Stability against breakup of p π⁺ μ⁺ K⁻ π⁻

Five point charges move in continuous three-dimensional space, with H = Σ pᵢ²/2mᵢ + Σᵢ<ⱼ qᵢqⱼ/rᵢⱼ and ħ = 1. Particles 1 to 5 are p, K⁻, π⁺, π⁻, μ⁺, with charges +1, −1, +1, −1, +1 and masses 8.88, 4.672, 1.321, 1.321, 1 in muon masses, so that energies are in muonic hartree. Only Coulomb forces act, and nothing decays. E is the bottom of the spectrum, at zero total momentum. Labels such as 12 name groups of particles. Is there a bound state, and by how much?

All bounds are rounded outwards (lower ones down, upper ones up). Percentages come from the printed numbers and, except the first trial function's, are rounded down.

By the HVZ theorem the continuum starts at the lowest breakup into two fragments. A trial energy proves binding only against lower bounds on those. A fragment with no attraction counts as 0, and a pair with attraction −g/r and ν = 1/mᵢ + 1/mⱼ has −g²/(2ν). Triples are bounded below by a verified local energy (Barta) or by their pairs, and quadruples by a splitting into triples. Upper bounds come from Gaussians or from their own breakups. Rounded outwards:
12 (p K⁻): g = 1, ν = 1/8.88 + 1/4.672, energy [−1.5306730, −1.5306729]
14 (p π⁻): g = 1, ν = 1/8.88 + 1/1.321, energy [−0.5749672, −0.5749671]
23 (K⁻ π⁺): g = 1, ν = 1/4.672 + 1/1.321, energy [−0.5149101, −0.5149100]
25 (K⁻ μ⁺): g = 1, ν = 1/4.672 + 1, energy [−0.4118477, −0.4118476]
34 (π⁺ π⁻): g = 1, ν = 1/1.321 + 1/1.321, energy −0.33025
45 (π⁻ μ⁺): g = 1, ν = 1/1.321 + 1, energy [−0.2845757, −0.2845756]
123 (p K⁻ π⁺): [−1.5332400, −1.5306729], not shown to be below its pair 12
124 (p K⁻ π⁻): [−1.5332400, −1.5306729], not shown to be below its pair 12
125 (p K⁻ μ⁺): [−1.5336400, −1.5306729], not shown to be below its pair 12
134 (p π⁺ π⁻): [−0.5759600, −0.5749671], not shown to be below its pair 14
145 (p π⁻ μ⁺): [−0.5757350, −0.5749671], not shown to be below its pair 14
234 (K⁻ π⁺ π⁻): [−0.5157650, −0.5149100], not shown to be below its pair 23
235 (K⁻ π⁺ μ⁺): [−0.5164550, −0.5149100], not shown to be below its pair 23
245 (K⁻ π⁻ μ⁺): [−0.4126350, −0.4118476], not shown to be below its pair 25
345 (π⁺ π⁻ μ⁺): [−0.3329625, −0.3310059], at least 0.22% below its pair 34
1234 (p K⁻ π⁺ π⁻): [−1.8944263, −1.8609229]
1235 (p K⁻ π⁺ μ⁺): [−1.5335501, −1.5306729]
1245 (p K⁻ π⁻ μ⁺): [−1.8384588, −1.8152485]
1345 (p π⁺ π⁻ μ⁺): [−0.6094263, −0.5749671]
2345 (K⁻ π⁺ π⁻ μ⁺): [−0.9131463, −0.8080882]

The breakups are:
fragments | their charges | energy
345 + 12 | +1, 0 | [−1.8636355, −1.8616788]
125 + 34 | +1, 0 | [−1.8638900, −1.8609229]
1234 + 5 | 0, +1 | [−1.8944263, −1.8609229]
123 + 45 | +1, 0 | [−1.8178157, −1.8152485]
1245 + 3 | 0, +1 | [−1.8384588, −1.8152485]
124 + 35 | −1, +2 | [−1.5332400, −1.5306729]
1235 + 4 | +2, −1 | [−1.5335501, −1.5306729]
235 + 14 | +1, 0 | [−1.0914222, −1.0898771]
145 + 23 | +1, 0 | [−1.0906451, −1.0898771]
134 + 25 | +1, 0 | [−0.9878077, −0.9868147]
2345 + 1 | 0, +1 | [−0.9131463, −0.8080882]
1345 + 2 | +2, −1 | [−0.6094263, −0.5749671]
234 + 15 | −1, +2 | [−0.5157650, −0.5149100]
245 + 13 | −1, +2 | [−0.4126350, −0.4118476]
135 + 24 | +3, −2 | 0
The threshold is in [−1.8944263, −1.8616788].

A first trial function is exp(−Σ aᵢⱼrᵢⱼ²), with a₁₂ = 2.7, a₁₄ = 0.0025, a₂₃ = 0.0020, a₂₅ = 0.0013, a₃₄ = 0.12, a₄₅ = 6.2×10⁻⁴ and the rest zero. Its kinetic energy is (3/2)Σaν ≈ (3/2)(2.7 × 0.3267 + 0.0025 × 0.8696 + 0.0020 × 0.9710 + 0.0013 × 1.214 + 0.12 × 1.514 + 6.2×10⁻⁴ × 1.757) ≈ 1.606. Each ⟨1/r⟩ is √(8/(πΩ)), where Ω is the pair's resistance in a network of conductances aᵢⱼ: Ω₁₂ = 0.3702, Ω₁₃ = 206.3, Ω₁₄ = 204.7, Ω₁₅ = 542.4, Ω₂₃ = 206.3, Ω₂₄ = 204.7, Ω₂₅ = 542.2, Ω₃₄ = 8.252, Ω₃₅ = 618.4, Ω₄₅ = 614.7. The potential energy is −2.623 + 0.1111 − 0.1115 + 0.06852 − 0.1111 + 0.1115 − 0.06853 − 0.5555 + 0.06417 − 0.06436 ≈ −3.179. The total, about −1.573, is 17% short of −1.8944263.

Sums of such Gaussians, with every aᵢⱼ locally optimized as a random search adds terms, under a growing cap on their widths, give in ball arithmetic the upper bounds U. Margins are relative, and rounded down.
Gaussians | U | margin below −1.8944263 | below −1.8616788 (no proof) | seconds
1 | −1.57352 | −17.0% | −15.5% | 0.09
4 | −1.83149 | −3.33% | −1.63% | 0.4
12 | −1.85773 | −1.94% | −0.213% | 1.2
35 | −1.8604229 | −1.80% | −0.0675% | 2.5
100 | −1.8614787 | −1.74% | −0.0108% | 6.0
300 | −1.8616832 | −1.73% | 2.36×10⁻⁴% | 28

The best U is 4.4×10⁻⁶ below the fragments' own upper bound, but two upper bounds prove nothing. Binding stays unproved until 345 + 12, 125 + 34 and 1234 + 5 can be shown to lie above −1.8616832. A separate splitting of H into triples gives E ≥ −2.1934, so the binding energy is at most 0.332.

In the last trial state (⟨1/r⟩ is rounded so as to raise the energy, and ⟨r⟩ is uncertified):
pairs | qᵢqⱼ | ⟨1/r⟩ | ⟨r⟩ | ⟨r⟩ of the pair alone
12 | −1 | 3.0613 | 0.490 | 0.490
13 | +1 | 0.0083174 | 153 | –
14 | −1 | 0.0083176 | 153 | 1.30
15 | +1 | 0.0082789 | 154 | –
23 | −1 | 0.0083173 | 153 | 1.46
24 | +1 | 0.0083177 | 153 | –
25 | −1 | 0.0082788 | 154 | 1.82
34 | −1 | 0.62062 | 2.54 | 2.27
35 | +1 | 0.11015 | 17.3 | –
45 | −1 | 0.15157 | 16.9 | 2.64